Is there a gap in a qubit chain with the moves 001 ↔ 100 and 011 ↔ 101?

Each site of an infinite chain has the states |0⟩, |1⟩, and H = Σhᵢ, where hᵢ acts on 3 consecutive sites as 3P₁ + P₂ + P₃, with orthogonal projectors on
P₁: 2|001⟩ − |100⟩
P₂: 2|011⟩ − |101⟩
P₃: the span of |110⟩, |111⟩
Bound Δ, the infimum of the positive spectrum over all finite defects and domain walls between zero-energy states.

All bounds are rounded outwards (lower ones down, upper ones up). The percentage width comes from the printed bounds, as does the percentage after “at least”, which is rounded down.

The moves conserve the count N(1). Up to period 3, the repeating pattern on which no term acts is 0.

Upper bounds. H maps a finite defect in such patterns only to other shapes and positions of it, and any positive level among these is at least Δ (z is the Bloch phase per step, tried at ±1). A search of hundreds of defects for low levels gave this example:
- …000 1 000… only hops, in steps of 2. On it 5H = 15 − 6z − 6z⁻¹. At z = 1 this is 3/5.

On 4 sites, h₁+h₂ splits the strings on which it acts into connected classes:
0001 0100 (and 1 more with this spectrum): [[12,−6], [−6,3]]/5, eigenvalues 0, 3
0011 0101 1001 1100: [[16,−2,−6,0], [−2,1,0,0], [−6,0,15,−6], [0,0,−6,8]]/5, characteristic polynomial 125x⁴ − 1000x³ + 2255x² − 1380x + 144, eigenvalues 0.131, 0.759, 2.54, 4.57
0110 1010: [[9,−2], [−2,1]]/5, characteristic polynomial 5x² − 10x + 1, eigenvalues (5 − 2√5)/5, (5 + 2√5)/5
0111 1011 1101: [[9,−2,0], [−2,5,−2], [0,−2,6]]/5, eigenvalues 3/5, 7/5, 2
1110 (and 1 more with this spectrum): 2

On 5 sites, h₁+h₂+h₃ has these lowest classes:
00001 00100 10000: [[12,−6,0], [−6,15,−6], [0,−6,3]]/5, eigenvalues 0, 9/5, 21/5
00011 00101 01001 01100 10001 10100: [[16,−2,−6,0,0,0], [−2,13,0,0,−6,0], [−6,0,15,−6,0,0], [0,0,−6,12,0,−2], [0,−6,0,0,15,−6], [0,0,0,−2,−6,4]]/5, characteristic polynomial (5x − 6)(625x⁵ − 8625x⁴ + 43225x³ − 93155x² + 74610x − 5472), eigenvalues 0.0813, 6/5, 1.84, 2.94, …
00110 01010 10010 11000: [[21,−2,−6,0], [−2,1,0,0], [−6,0,15,−6], [0,0,−6,8]]/5, characteristic polynomial 125x⁴ − 1125x³ + 2855x² − 1915x + 228, eigenvalues 0.151, 0.802, 2.96, 5.09
00111 01011 01101 10011 10101 11001 11100: [[21,−2,0,−6,0,0,0], [−2,5,−2,0,0,0,0], [0,−2,10,0,−2,0,0], [−6,0,0,19,−2,−6,0], [0,0,−2,−2,2,0,0], [0,0,0,−6,0,20,−6], [0,0,0,0,0,−6,13]]/5, eigenvalues 0.233, 0.846, 1.64, 2.20, …
01110 10110 11010: [[14,−2,0], [−2,10,−2], [0,−2,6]]/5, characteristic polynomial (x − 2)(25x² − 100x + 76), eigenvalues (10 − 2√6)/5, 2, (10 + 2√6)/5
01111 10111 11011 11101: [[14,−2,0,0], [−2,10,−2,0], [0,−2,10,−2], [0,0,−2,11]]/5, characteristic polynomial (x − 2)(x − 3)(25x² − 100x + 92), eigenvalues (10 − 2√2)/5, 2, (10 + 2√2)/5, 3

A short certificate, checked exactly, is M = 0.2{h₁,h₂} + 0.5{h₂,h₃} + 0.3{h₃,h₄} + 0.47{h₁,h₃} + 0.53{h₂,h₄} + {h₁,h₄} + ΣᵢΣ_P aᵢ(P) g(P) Pᵢ ≥ 0, where h = Σg(P) P:
projector | g | a₁, a₂, a₃, a₄ | g − Σa
P₁ | 3 | 0.4, 1.08, 0.8, 0.45 | 0.27
P₂ | 1 | 0.14, 0.5, 0.25, −0.16 | 0.27
P₃ | 1 | 0.2, 0.8, 0.35, −0.62 | 0.27
The anticommutators have total weight 1 at each distance up to 3, as in H², and farther terms commute and have products ≥ 0. So the translates of M add up to at most H² − 0.27H, and Δ ≥ 0.27.

Lower bounds. Let εₘ be the least nonzero level of m consecutive terms with open ends. Terms more than 2 apart commute, so their products are ≥ 0, and ‖h‖ ≤ 3. Squaring the block and adding its translates, as Knabe did, then gives Δ ≥ (mεₘ − 2² × 3)/(m − 2), which no length below makes positive. More flexibly, a semidefinite program makes Σᵢⱼhᵢhⱼ/(m − |i − j|) − γΣhᵢ/m + Y⊗1 − 1⊗Y ≥ 0 on the block, where Y acts on the excited states of m − 1 terms, within each class of strings that they connect. Over all translates Y cancels and only distant products are missing, so H² ≥ γH and Δ ≥ γ.
m | largest matrix | εₘ ≥ | in the class of | unknowns in Y | γ | seconds
3 | 7 | 0.0812 | 00011 | 23 | 0.262 | 0.06
4 | 13 | 0.0849 | 000110 | 81 | 0.463 | 0.09
5 | 24 | 0.0795 | 0000011 | 284 | 0.599999 | 0.2
6 | 46 | 0.0798 | 00000110 | – | not run | 0.02
7 | 86 | 0.0784 | 000000011 | – | not run | 0.03
8 | 166 | 0.0784 | 0000000110 | – | not run | 0.09
9 | 314 | 0.0781 | 00000000011 | – | not run | 0.3

What mattered at m = 5. Each version of that inequality is limited by a worst block state (uncertified), whose products at distance 0, 1, … add up to about the best γ, in units of its energy. With Y = 0 it has 49, 33, 12, 2, 4% of its energy on successive terms, whereas Y forces equal shares.
version | % of its energy in the leading parts of h | products by distance | γ
Y = 0 | P₂: 55, P₃: 35, P₁: 10 | 1.204, −0.881, −0.547, 0.0001, 0.0001 | none
no products beyond distance 2 | P₂: 74, P₁: 17, P₃: 9 | 1.336, −1.240, 0.272 | 0.368
full | P₁: 100 | 3.000, ≈0, −2.400, ≈0, ≈0 | 0.599999

So 0.599999 ≤ Δ ≤ 3/5, a width of under 0.001% of the upper bound. The level ε₉ ≤ 0.0782, with 46, 46, 4, 3, 1, <1, <1, ≈0, ≈0% of its energy on successive terms, lies at least 86% below Δ: the ends put it inside the bulk gap.